Two atoms in a one-dimensional trap with a point barrier

Atoms A and B of masses 6 and 1 move on a continuous line, each in a harmonic trap with ħ = ω = 1, at whose centre sits a fixed point barrier C. Pairs repel by gδ(x − x′), with g(AB) = 10, g(AC) = 3 and g(BC) = 2. E is the lowest level of even parity.

Bounds are rounded outwards (lower ones down, upper ones up). Gaps come from the printed numbers.

In mass-scaled coordinates this is a plane oscillator, where a pair of reduced mass μ makes a δ line of strength γ = g√μ: 10√(6/7) = 9.2582 for AB, 3√6 = 7.3485 for AC and 2√1 = 2.0000 for BC. Each ordering fills a wedge of angle φ, with cos²φ = (6/7) × 6/6² = 1/7 (67.792°) for BAC, cos²φ = (6/7) × 1/1² = 6/7 (22.208°) for ABC and φ = 90° for ACB. Free levels are 1, 3, 3, 3, 5, 5, 5, 5, …, and hard cores on all three pairs give 1 + 180°/90.000° in ACB, so 1 ≤ E ≤ 3.

In the free state with (0, 0) quanta along and across AB, √π V = 9.2582 + 7.3485 + 2.0000 ≈ 18.607, so first order estimates 1 + 18.607/√π = 11.498, beyond even the hard-core value.

Weinstein weakens each line by letting it act on only n Hermite modes. With G their free resolvent, each negative eigenvalue of 1/γ + G(ε) is a level lifted above ε. Take ε = 2.35 and the mode exp(−x²/2), which leaves 1.85 for the motion across. On one line G = Γ(−0.675)/2Γ(−0.175) = 0.3135. Between lines √π G = Σⱼ C(2j, j) 4⁻ʲ cos²ʲφ/(2j + 1 − ε):
AB and AC: −1/1.35 + (1/14)/0.65 + (3/392)/2.65 + (5/5488)/4.65 + 0.000114/6.65 + …, so the whole series gives G = −0.3542
AB and BC: −1/1.35 + (3/7)/0.65 + (27/98)/2.65 + (135/686)/4.65 + (405/2744)/6.65 + …, so G = 0.0730
AC and BC: −1/1.35, so G = −0.4179.
On AB, AC and BC, 1/γ + G = [[0.1080 + 0.3135, −0.3542, 0.0730], [−0.3542, 0.1361 + 0.3135, −0.4179], [0.0730, −0.4179, 0.5000 + 0.3135]], with eigenvalues −0.0038, 0.507 and 1.18. Of one free level under 2.35, none can stay, so E ≥ 2.35. At 2.4, [[0.475, −0.334, 0.121], [−0.334, 0.503, −0.403], [0.121, −0.403, 0.867]] lifts zero of one, too few.

Rayleigh–Ritz with polynomials in each wedge's polar coordinates gives upper bounds. Gaps are relative to the shift from 1, about 1.74.
n | trial functions | lower | upper | gap | time
1 | 7 | 2.35 | 2.96 | 35% | 80 ms
2 | 19 | 2.709 | 2.745 | 2.1% | 0.11 s
4 | 61 | 2.7339 | 2.7385 | 0.26% | 0.18 s
8 | 127 | 2.7373 | 2.7385 | 0.069% | 0.37 s
16 | 271 | 2.73811 | 2.73841 | 0.017% | 0.77 s
32 | 433 | 2.738319 | 2.738407 | 0.0051% | 2.4 s
So 2.738319 ≤ E ≤ 2.738407. Eight modes give 2.438 without AB (whose trial ⟨V⟩ is 0.019), 2.001 without AC (whose trial ⟨V⟩ is 0.083) and 2.486 without BC (whose trial ⟨V⟩ is 0.108).

The same methods enclose the other low levels of this symmetry.
level | free | bounds (lower at n = 8) | all cores hard
second | 3 | [3.48132, 3.48144] | 1 + 180°/67.792° ≈ 3.655 in BAC
third | 3 | [4.59965, 4.59992] | 3 + 180°/90.000° ≈ 5.000 in ACB
fourth | 3 | [4.6896, 4.6930] | 1 + 360°/90.000° ≈ 5.000 in ACB
fifth | 5 | [5.45117, 5.45158] | 3 + 180°/67.792° ≈ 5.655 in BAC
sixth | 5 | [6.051389, 6.051391] | 1 + 360°/67.792° ≈ 6.310 in BAC

Scaling all couplings:
g(AB), g(AC), g(BC) | lower at n = 16 | upper
1, 0.3, 0.2 | 1.74952 | 1.74965
5, 1.5, 1 | 2.54796 | 2.54832
20, 6, 4 | 2.85221 | 2.85244
100, 30, 20 | 2.96568 | 2.96584